A bulk donor with uniaxial chiral spin–orbit coupling

In effective atomic units, H = ½p² + 0.4(σ_xp_x + σ_yp_y) + ½σ_zp_z − 1/r, with Pauli matrices σ. Enclose E, the second level with J_z = L_z + σ_z/2 = 1/2, in the 3D continuum.

Bounds are rounded outwards (lower ones down, upper ones up). Gaps and percentages come from the printed numbers.

Without the attraction, H₀ has the lowest band ½p² − √((0.4p_x)² + (0.4p_y)² + (½p_z)²). Its minimum is at |p| = 0.5, where the energy is E₀ = −0.5²/2 = −0.125.

Giving 0.245p² to the attraction puts its second level in this sector, n = 2, at −0.125/0.49. Then the band of H₀ − 0.245p² starts at −0.5²/1.02 = −25/102. Together, E ≥ −0.5003.

To prove E ≥ ε, show that H − ε has at most one negative eigenvalue. For a share t of the kinetic energy, write H − ε = [t(p² + λ²)/2 − 1/r] + W. The bracket is diagonal in the Sturmians, which are Coulomb functions with the common exponent λ and ⟨1/r⟩ = 1, here times i^ℓ. Its entries are tλn − 1, with n = radial nodes + ℓ + 1, so only the first few are negative. If W ≥ 0, then W ≥ WP(PWP)⁻¹PW for any projector P (Aronszajn), and with P on a few Sturmians that leaves a finite matrix.

Now P takes all Sturmians with n ≤ N. The upper bound is Rayleigh–Ritz's in the same shells, with its own λ, and both are checked in interval arithmetic.
N | functions | λ | t | lower | upper | gap/binding | seconds, given λ
2 | 4 | 0.9 | 0.45 | −0.419 | −0.12 | 1.3 | 0.008
3 | 9 | 0.9 | 0.396 | −0.369 | −0.3457 | 0.10 | 0.009
5 | 25 | 0.8 | 0.428 | −0.35582 | −0.35519 | 0.0027 | 0.01
7 | 49 | 0.8 | 0.427 | −0.3555221 | −0.3555090 | 5.7e-5 | 0.02
10 | 100 | 0.8 | 0.42 | −0.355516650 | −0.355516617 | 1.4e-7 | 0.02
The binding energy obeys 0.230516617 ≤ E₀ − E ≤ 0.230516650, and relative gaps use its lower end. The earlier lower bound falls short of the best upper one by 63% (shared kinetic energy).

Keeping only the lowest angular momenta, at N = 7 and the same λ, with t searched afresh:
max ℓ | its weight in ψ at N = 10 (uncertified) | lower | upper
0 | 0.0030 | −0.54 | −0.12
1 | 0.5783 | −0.415 | −0.289
2 | 0.4041 | −0.3597 | −0.3529
3 | 0.0100 | −0.35609 | −0.3542
4 | 0.0045 | −0.355543 | −0.355487

The best Ritz function's moments (uncertified) are ⟨1/r⟩ ≈ 0.358, ⟨r⟩ ≈ 3.37, ⟨σ_xp_x + σ_yp_y⟩ ≈ −0.380, ⟨σ_zp_z⟩ ≈ −0.403 and ⟨σ_z⟩ ≈ 0.0799.

Other levels, bounded the same way:
sector | level | lower | upper | level − E ≥ | ≤
J_z = 3/2 | 1 | −0.33713 | −0.33712 | 0.01838 | 0.01840
J_z = 5/2 | 1 | −0.24107 | −0.24106 | 0.11444 | 0.11446
J_z = 1/2 | 1 | −0.73021 | −0.73020 | −0.37470 | −0.37468

Varying a factor on the coupling:
factor | E₀ | binding at least | at most
0.3 | −0.01125 | 0.14858 | 0.14859
0.7 | −0.06125 | 0.19733 | 0.19734
1 | −0.125 | 0.23051 | 0.23052
1.4 | −0.245 | 0.26797 | 0.26798